Five strictly correlated electrons in a row of three model atoms

On a continuous line, the density ρ is a sum of normalized peaks, with weights 1 for exp(−2|x|), 2 for exp(−2|x − 2|) and 2 for exp(−1.5|x − 7|). Pairs at distance d repel with w = 1/d. V is the least mean repulsion of any plan, a joint distribution of the five positions with density ρ.

Bounds on the repulsion are rounded outwards (lower ones down, upper ones up), but the terms of a sum to the nearest. Gaps come from the printed numbers.

Let N(x) be the mean number to the left of x. For falling, convex w, Seidl's plan is optimal (Colombo, De Pascale and Di Marino): draw t uniformly from (0, 1), and put the electrons where N(x) = t, t + 1, t + 2, t + 3 and t + 4. It keeps the count in every interval as steady as whole numbers allow. Here the electrons' territories meet at x = 0.83, 2.00, 4.15 and 7.00.

To bound its energy, cut t into K equal slices. Since w is convex, a pair's mean repulsion in a slice is at least w at its mean distance (Jensen), and at most the chord of w there, drawn across all distances that the positions' ranges allow (w at the least, if they are unbounded). For K = 5, with the chords from unrounded positions:
t | ranges of the positions | mean positions | repulsion ≥ | ≤
0 to 0.2 | −∞ to −0.48, 0.83 to 1.28, 2.00 to 2.12, 4.15 to 5.93, 7.00 to 7.15 | −0.98, 1.07, 2.06, 5.34, 7.07 | 0.488 + 0.329 + 0.158 + 0.124 + 1.010 + 0.234 + 0.167 + 0.305 + 0.200 + 0.578 ≥ 3.59 | 4.31
0.2 to 0.4 | −0.48 to −0.13, 1.28 to 1.57, 2.12 to 2.26, 5.93 to 6.39, 7.15 to 7.34 | −0.283, 1.437, 2.184, 6.185, 7.240 | 0.581 + 0.405 + 0.155 + 0.133 + 1.339 + 0.211 + 0.172 + 0.250 + 0.198 + 0.948 ≥ 4.39 | 4.63
0.4 to 0.6 | −0.13 to 0.09, 1.57 to 1.76, 2.26 to 2.46, 6.39 to 6.66, 7.34 to 7.61 | −0.02, 1.67, 2.35, 6.53, 7.47 | 0.592 + 0.422 + 0.153 + 0.134 + 1.471 + 0.206 + 0.172 + 0.239 + 0.195 + 1.064 ≥ 4.64 | 4.88
0.6 to 0.8 | 0.09 to 0.37, 1.76 to 1.90, 2.46 to 2.80, 6.66 to 6.85, 7.61 to 8.07 | 0.216, 1.829, 2.614, 6.760, 7.815 | 0.620 + 0.417 + 0.153 + 0.132 + 1.274 + 0.203 + 0.167 + 0.241 + 0.192 + 0.948 ≥ 4.34 | 4.59
0.8 to 1 | 0.37 to 0.83, 1.90 to 2.00, 2.80 to 4.15, 6.85 to 7.00, 8.07 to ∞ | 0.58, 1.95, 3.23, 6.93, 8.74 | 0.7299 + 0.3774 + 0.1575 + 0.1225 + 0.7813 + 0.2008 + 0.1473 + 0.2703 + 0.1815 + 0.5525 ≥ 3.52 | 4.30

Averaging over the slices, with the last upper bound standing for V in gap/V:
K | V ≥ | V ≤ | gap/V | time
1 | 3.96 | no bound | – | 0.01 s
2 | 3.97 | 6.77 | 68% | 0.02 s
5 | 4.096 | 4.542 | 11% | 0.04 s
20 | 4.134 | 4.173 | 0.94% | 0.1 s
100 | 4.13826 | 4.14112 | 0.069% | 0.6 s
500 | 4.13853 | 4.13884 | 0.0075% | 3 s

The dual certificate is the Kantorovich potential u, whose slope at x is the leftward force from the other electrons when one is at x. With u(−∞) = 0, uncertified and from unrounded positions:
x | ρ | N(x) | the others | u′ | u
−1 | 0.14 | 0.070 | 1.0, 2.0, 5.2, 7.0 | 0.40 | 1.18
0 | 1.0 | 0.518 | 1.7, 2.4, 6.6, 7.5 | 0.57 | 1.68
1 | 0.41 | 1.068 | −1.0, 2.0, 5.2, 7.0 | 0.76 | 2.36
2 | 2.0 | 1.991 | 0.8, 4.0, 7.0, 10.2 | −0.39 | 3.63
3 | 0.28 | 2.866 | 0.5, 1.9, 6.9, 8.3 | −0.94 | 2.00
4 | 0.054 | 2.993 | 0.8, 2.0, 7.0, 10.3 | −0.21 | 1.51
5 | 0.080 | 3.047 | −1.2, 0.9, 2.0, 7.0 | 0.04 | 1.41
6 | 0.34 | 3.223 | −0.4, 1.3, 2.1, 7.2 | 0.60 | 1.68
7 | 1.5 | 4.000 | 0.8, 2.0, 4.1, 13.7 | −0.17 | 2.46
8 | 0.33 | 4.777 | 0.3, 1.9, 2.8, 6.8 | −0.81 | 1.47
9 | 0.075 | 4.950 | 0.7, 2.0, 3.5, 7.0 | −0.31 | 0.96
10 | 0.017 | 4.989 | 0.8, 2.0, 3.9, 7.0 | −0.17 | 0.74

Moving the peaks, with their shapes fixed (K = 200):
centres | V ≥ | V ≤
0, 1, 3.5 | 6.3777 | 6.3792
0, 1.5, 5.25 | 4.9035 | 4.9048
0, 3, 10.5 | 3.37801 | 3.37901
0, 4, 14 | 3.0086 | 3.0098